The 5gγ level of CaH²⁰⁺ at R = 1.5 bohr

An electron in ℝ³ has H = −½Δ − 20/r_A − 1/r_B in atomic units, with A and B fixed 1.5 apart. In ξ = (r_A+r_B)/1.5 and η = (r_B−r_A)/1.5, 5gγ has axial angular momentum m = 4, no node in ξ and no node in η. We enclose the 5gγ eigenvalue E.

Bounds are rounded outwards (lower ones down, upper ones up). Gaps and percentages come from the printed numbers, unless stated otherwise.

At R = 0 the level is the 5g state of charge 21, at −441/50. At large R, 5gγ becomes A's n = 5 parabolic state with n₁ = 0, n₂ = 0, at −8.

With E = −(8/9)p², 2r_Ar_B(H−E) splits into
X = −∂(ξ²−1)∂ + 16/(ξ²−1) + p²(ξ²−1) − 31.5ξ on ξ > 1 and Y = −∂(1−η²)∂ + 16/(1−η²) + p²(1−η²) − 28.5η on |η| < 1.
Let α be X's lowest eigenvalue, and β Y's lowest. Both grow with p, and they cancel at the p of 5gγ. So any p and λ with α ≥ λ ≥ −β prove E ≥ −(8/9)p², and the reverse inequalities prove the reverse.

For a lower bound take p = 3.11 and λ = −21, and put ν = 31.5/2p = 1575/311 and x = 6.22(ξ−1). Expand in Laguerre functions, f = x² e^(−x/2) Σ cₖLₖ⁽⁴⁾(x), whose squared norms go as the binomials C(k+4,4). X is the diagonal 12.44(k+5/2) − ν(ν−1) − 31.5, plus D†D with D = x d/dx + x/2 − 1264/311, minus 49.76/(x+12.44). D†D is a sum of squares that link neighbouring k. The last term is −4 plus more squares, since f²x/(x+12.44) is the minimum of (f−d)² + xd²/12.44 over a second series d with coefficients dₖ. Dropping the squares that reach k ≥ 2 can only lower X + 21. It leaves a diagonal tail ≥ 20.8 and this form, exact in the proof and rounded here:
−3.983c₀² + 42.29c₁² + (2.064c₀ + 5c₁)² + 4(c₀ − d₀)² + 20(c₁ − d₁)² + 1.608(d₀ − d₁)².
Gaussian elimination, here and below on the exact form, gives the pivots 5.61 (d₀), 1.43 (c₀), 20.2 (d₁), 5.77 (c₁). Each negative one counts an eigenvalue under λ, and with no negative pivot, α ≥ −21.

On series Σ (2l+1)uₗPₗ⁽⁴⁾(η) of associated Legendre functions, Y − 21 has the form Σ C(l+4,8)[(2l+1)(l²+l−49.5)uₗ² + 28.5(l+5)(uₗ−uₗ₊₁)² + 9.6721(l+5)(l+6)(uₗ−uₗ₊₂)²/(2l+3)]. Dropping the squares that reach l ≥ 10 leaves a tail ≥ 60.5 and this symmetric 6×6 band matrix:
l | diagonal | to l+1 | to l+2 | pivot
4 | 70.14 | −256.5 | −79.14 | 70.1
5 | 1628 | −2565 | −736.6 | 689
6 | 16194 | −14108 | −3830 | 4288
7 | 102006 | −56430 | −14645 | 32574
8 | 432995 | −183398 | – | 271511
9 | 1.188×10⁶ | – | – | 1.01×10⁶
With no negative pivot, β ≥ 21 and E ≥ −(8/9)(3.11)² ≥ −8.60.

For an upper bound keep every square, but set the coefficients with k ≥ 2 or l ≥ 10 to zero, which can only raise α and β. At p = 3.09, λ = −21.1 and ν = 525/103, X + 21.1 gives
−4.383c₀² + 39.88c₁² + (2.097c₀ + 5c₁)² + 5(1.097c₁)² + 4(c₀ − d₀)² + 20(c₁ − d₁)² + 1.618(d₀ − d₁)² + 9.709d₁²,
which is about −1.7 at (d₀, c₀, d₁, c₁) = (6, 8, 0, −1), so α < −21.1. Y − 21.1 gives Σ C(l+4,8)[(2l+1)(l²+l−49.6)uₗ² + 28.5(l+5)(uₗ−uₗ₊₁)² + 9.5481(l+5)(l+6)(uₗ−uₗ₊₂)²/(2l+3)], which is about −45337 at (u₄, u₅, u₆, u₇, u₈, u₉) = (500, 125, 27, 5, 1, 0). So β < 21.1 and E < −8.48.

Keeping N Laguerre and L Legendre terms, and tuning p, gives these bounds on E. The spreads are the distances between the two bounds on α, and on β, at the true p.
N | L | α spread | β spread | lower | upper | gap/(−E) | time
0 | 0 | – | – | −22.8 | none | – | 7 ms
2 | 2 | 0.1 | 23 | −16.8 | −8.0 | 103% | 8 ms
2 | 4 | 0.1 | 3 | −9.18 | −8.49 | 8.1% | 7 ms
2 | 6 | 0.1 | 0.01 | −8.541 | −8.510 | 0.36% | 9 ms
3 | 8 | 8×10⁻⁶ | 3×10⁻⁵ | −8.5172730 | −8.5172640 | 0.00011% | 7 ms
4 | 10 | 4×10⁻⁸ | 3×10⁻⁸ | −8.517264716 | −8.517264699 | 2.0×10⁻⁷% | 8 ms
The first row, with no squares, solves 10p + 15.75/p − 248.0625/p² = 44. With long cuts but one whole group of squares omitted, the bound is −14.1 without 28.5(1−η) (66% too low), −10.9 without p²(1−η²) (28% too low), −9.13 without D†D (7.2% too low) and −8.81 without the differences of the dₖ (3.4% too low).

Uncertified, the eigenfunctions of X and Y for 5gγ have ⟨ξ⟩ = 2.029, ⟨ξ²⟩ = 4.312, ⟨η⟩ = 0.440 and ⟨η²⟩ = 0.247. So ⟨1/r_A⟩ = (4/3)(2.029 + 0.440)/(4.312 − 0.247) = 0.810, ⟨1/r_B⟩ = (4/3)(2.029 − 0.440)/(4.312 − 0.247) = 0.521. Their unrounded values give ⟨−½Δ⟩ = 8.21 and, by the virial theorem, dE/dR = 0.21.

Going through the components of 5g, cuts that reach a gap of 0.01% before rounding give:
level | ξ, η nodes | p | N | L | E
5gσ | 0, 4 | 3.3 | 4 | 12 | [−9.5392, −9.5387]
5gπ | 0, 3 | 3.2 | 4 | 11 | [−8.9554, −8.9552]
5gδ | 0, 2 | 3.1 | 4 | 10 | [−8.7238, −8.7236]
5gφ | 0, 1 | 3.1 | 3 | 9 | [−8.5979, −8.5975]
5gγ | 0, 0 | 3.1 | 3 | 7 | [−8.5175, −8.5172]
This proves 5gσ < 5gπ < 5gδ < 5gφ < 5gγ.